Choosing moments to bound the energy of an acyclic C₉H₁₁ anion in the Hubbard model

The neutral parent is C₉H₁₁, with the SMILES [CH2]C(=C)C=C(C=C)C=C. Its nine carbons, numbered in that order, have one π orbital each, and the eight bonds are 1–2–3, 4–5–6–7, 8–9, 2–4 and 5–8. The Hamiltonian is H = −t Σ hᵢⱼ + U Σ nᵢ↑nᵢ↓, where hᵢⱼ = Σσ (c†ᵢσ cⱼσ + h.c.) hops along a bond. Here t = 1 and U = 2, so energies are in units of t.

E₀ is the lowest energy of this finite lattice model with 10 π electrons. Which of 11 families of constraints raise a lower bound on it most cheaply?

Bounds are rounded outwards (lower ones down, upper ones up), and in the table of candidates, shares between 1.5% and 2% are rounded down. Unless stated otherwise, gaps and percentages come from the printed numbers.

The Hückel levels are ±2.084, ±1.572, ±1, ±0.432 and 0, so 10 free electrons close a shell below a gap of 0.432, at a total of −10.18. With the interaction, the best determinant found, with Sᶻ = 1, gives E₀ ≤ −4.6969, and a Lanczos vector of spin 0 over 15,876 determinants gives E₀ ≤ −5.2163. Their difference, 0.5194, serves as the correlation energy.

A ground state makes the matrix ⟨A†B⟩ positive semidefinite for A, B in any list of operators, and has ⟨A†(Σnᵢ − 10)⟩ = 0, so the least ⟨H⟩ under these conditions is a lower bound. The first list has 1, cᵢσ, nᵢ, nᵢ↑nᵢ↓, cᵢ↑cᵢ↓, the spins Sᵢ and their adjoints. Averaging over spin rotations and the four permutations of the atoms that preserve H leaves 142 unknown moments, and the bound is −8.1751. No state has the optimal moments found. They make atom 2 empty, single and double with probabilities p₀ = 0.000, p₁ = 1.000 and p₂ = 0.000, for which Cauchy–Schwarz limits √(⟨h₁₂⟩² + ⟨h₂₃⟩² + ⟨h₂₄⟩²) to √(8p₁)(√p₀ + √p₂) = 0.00, yet they have √(1.275² + 1.275² + 0.852²) = 1.99.

At atom 2 the equations of motion are
  [c₂↑, H] = −c₁↑ − c₃↑ − c₄↑ + 2n₂↓c₂↑,
  [n₂↓c₂↑, H] = 2n₂↓c₂↑ − (n₂↓c₁↑ − S⁻₂c₁↓ + c†₁↓c₂↑c₂↓) − (n₂↓c₃↑ − S⁻₂c₃↓ + c†₃↓c₂↑c₂↓) − (n₂↓c₄↑ − S⁻₂c₄↓ + c†₄↓c₂↑c₂↓).
They suggest some of these 11 candidates, each taken together with adjoints, spin-rotated images and i ↔ j:
- Hubbard operators: nᵢ↓cᵢ↑ on the 9 atoms
- bond hops: c†ᵢσ cⱼσ′ on the 8 bonds
- bond pairs: cᵢσ cⱼσ′ on the 8 bonds
- spin-dressed electrons: Sᶻᵢcⱼ↑ + S⁻ᵢcⱼ↓ on the 8 bonds
- charge-dressed electrons: nᵢcⱼ↑ on the 8 bonds
- pair-dressed holes: c†ⱼ↓cᵢ↑cᵢ↓ on the 8 bonds
- exchange operators: Sᵢ·Sⱼ on the 8 bonds
- distant charge dressings: nᵢcₖ↑ on the 9 pairs i, k two bonds apart
- distant pairs: cᵢσ cₖσ′ on the 9 pairs i, k two bonds apart
- three-site density matrices: ρ ⪰ 0 on the 9 connected triples
- stationarity conditions: ⟨[H, A†B]⟩ = 0, true of any eigenstate, for A and B of the form cᵢ↑ or nᵢ↓cᵢ↑

Each round tries every candidate left. The table gives the share of the remaining gap that it closes, and in brackets the moments that it adds. Of those that close at least 2% and a third of the round's largest share, the best per added moment is kept. A row ends when its family is kept. We stop after six rounds. Figures for sets whose bounds aren't printed use unrounded values.

candidate | round 1 | round 2 | round 3 | round 4 | round 5 | round 6
Hubbard operators | 80% (54)
bond hops | 75% (135) | 15% (125) | 7% (109) | 3% (77) | 1.9% (77) | 0.4% (77)
bond pairs | 40% (63) | 0% (53) | 0% (47) | 9% (31) | 7% (31)
spin-dressed electrons | 0% (114) | 57% (149)
charge-dressed electrons | 50% (114) | 22% (149) | 16% (213) | 12% (151) | 9% (151) | 6% (151)
pair-dressed holes | 58% (105) | 11% (145) | 12% (209) | 19% (151) | 16% (151) | 13% (151)
exchange operators | 0% (64) | 0% (64) | 0.1% (64) | 0% (38) | 0% (38) | 0% (38)
distant charge dressings | 0.1% (123) | 12% (154) | 2% (250) | 3% (210) | 4% (210) | 3% (210)
distant pairs | 0% (73) | 0% (63) | 4% (63) | 0% (57) | 0% (57) | 4% (92)
three-site density matrices | 75% (387) | 46% (356) | 37% (298)
stationarity conditions | 0% (67) | 1% (47) | 3% (47) | 10% (33)

round | added | moments | largest block | seconds for the kept set | E₀ ≥ | gap/correlation energy
1 | Hubbard operators | 196 | 12 | 0.1 | −5.7971 | 112%
2 | spin-dressed electrons | 345 | 22 | 0.2 | −5.4682 | 48%
3 | three-site density matrices | 643 | 22 | 1.0 | −5.3759 | 31%
4 | stationarity conditions | 676 | 22 | 1.1 | −5.3592 | 28%
5 | bond pairs | 707 | 22 | 1.2 | −5.3487 | 25%
6 | pair-dressed holes | 858 | 32 | 1.7 | −5.3320 | 22%

The spin-dressed electrons work together with the Hubbard operators: they raise the bound by under 0.001 in round 1, but by 0.3289 in round 2. Once the Hubbard operators are in, the gain from bond hops falls from 2.232 to 0.090. Leaving one family out of the final set multiplies its gap by 1.52 (Hubbard operators), 1.80 (spin-dressed electrons), 1.52 (three-site density matrices), 1.09 (stationarity conditions), 1.04 (bond pairs) and 1.14 (pair-dressed holes).

Here are some uncertified moments of the optima found, beside the symmetry-averaged trial state's. Spin correlations are left out where the energy needn't fix them yet.

moment | round 1 | round 2 | round 6 | trial state
⟨n₁⟩ | 1.103 | 1.163 | 1.206 | 1.354
⟨n₂⟩ | 1.106 | 1.124 | 1.108 | 1.140
⟨n₄⟩ | 1.121 | 1.134 | 1.120 | 1.007
⟨n₅⟩ | 1.124 | 1.124 | 1.119 | 1.057
⟨n₆⟩ | 1.104 | 1.060 | 1.045 | 1.013
⟨n₁↑n₁↓⟩ | 0.137 | 0.208 | 0.251 | 0.383
⟨n₂↑n₂↓⟩ | 0.257 | 0.262 | 0.259 | 0.282
⟨n₄↑n₄↓⟩ | 0.186 | 0.223 | 0.225 | 0.175
⟨n₅↑n₅↓⟩ | 0.235 | 0.252 | 0.257 | 0.220
⟨n₆↑n₆↓⟩ | 0.219 | 0.198 | 0.193 | 0.173
⟨h₁₂⟩ | 1.188 | 1.147 | 1.140 | 1.151
⟨h₂₄⟩ | 0.903 | 0.922 | 0.927 | 0.881
⟨h₄₅⟩ | 1.163 | 1.135 | 1.198 | 1.368
⟨h₅₆⟩ | 0.914 | 0.944 | 0.902 | 0.813
⟨h₆₇⟩ | 1.526 | 1.526 | 1.553 | 1.631
⟨S₁·S₂⟩ | – | −0.214 | −0.189 | −0.162
⟨S₂·S₄⟩ | – | −0.136 | −0.116 | −0.104
⟨S₄·S₅⟩ | – | −0.189 | −0.205 | −0.289
⟨S₅·S₆⟩ | – | −0.151 | −0.126 | −0.098

The mean occupations per one-electron orbital, each rounded on its own, are:

level | round 1 | round 2 | round 6 | trial state
−2.084 | 1.998 | 1.971 | 1.970 | 1.959
−1.572 | 1.983 | 1.960 | 1.959 | 1.960
−1.000 | 1.940 | 1.914 | 1.903 | 1.908
−0.432 | 1.843 | 1.882 | 1.893 | 1.862
0.000 | 1.216 | 1.345 | 1.427 | 1.851
0.432 | 0.714 | 0.697 | 0.625 | 0.225
1.000 | 0.199 | 0.108 | 0.094 | 0.097
1.572 | 0.069 | 0.083 | 0.089 | 0.092
2.084 | 0.038 | 0.040 | 0.041 | 0.047

With the multipliers checked in interval arithmetic, the families kept give −5.3320 ≤ E₀ ≤ −5.2163. For other values of U, here is the bracket with the first list and Hubbard operators, and the share of it that one more family closes.

U | 1 | 4 | 8 | 16
E₀ ≤ | −7.502 | −1.639 | 3.840 | 12.825
E₀ ≥ | −7.695 | −2.635 | 2.493 | 11.289
bond hops | 17% | 13% | 8% | 4%
bond pairs | 0% | 0% | 0% | 0%
spin-dressed electrons | 68% | 55% | 57% | 60%
charge-dressed electrons | 31% | 23% | 30% | 44%
pair-dressed holes | 17% | 9% | 7% | 4%
exchange operators | 0% | 0% | 0% | 0%
distant charge dressings | 19% | 9% | 9% | 11%
distant pairs | 0% | 0% | 0% | 0%
three-site density matrices | 46% | 56% | 69% | 83%
stationarity conditions | 2% | 1% | 2% | 2%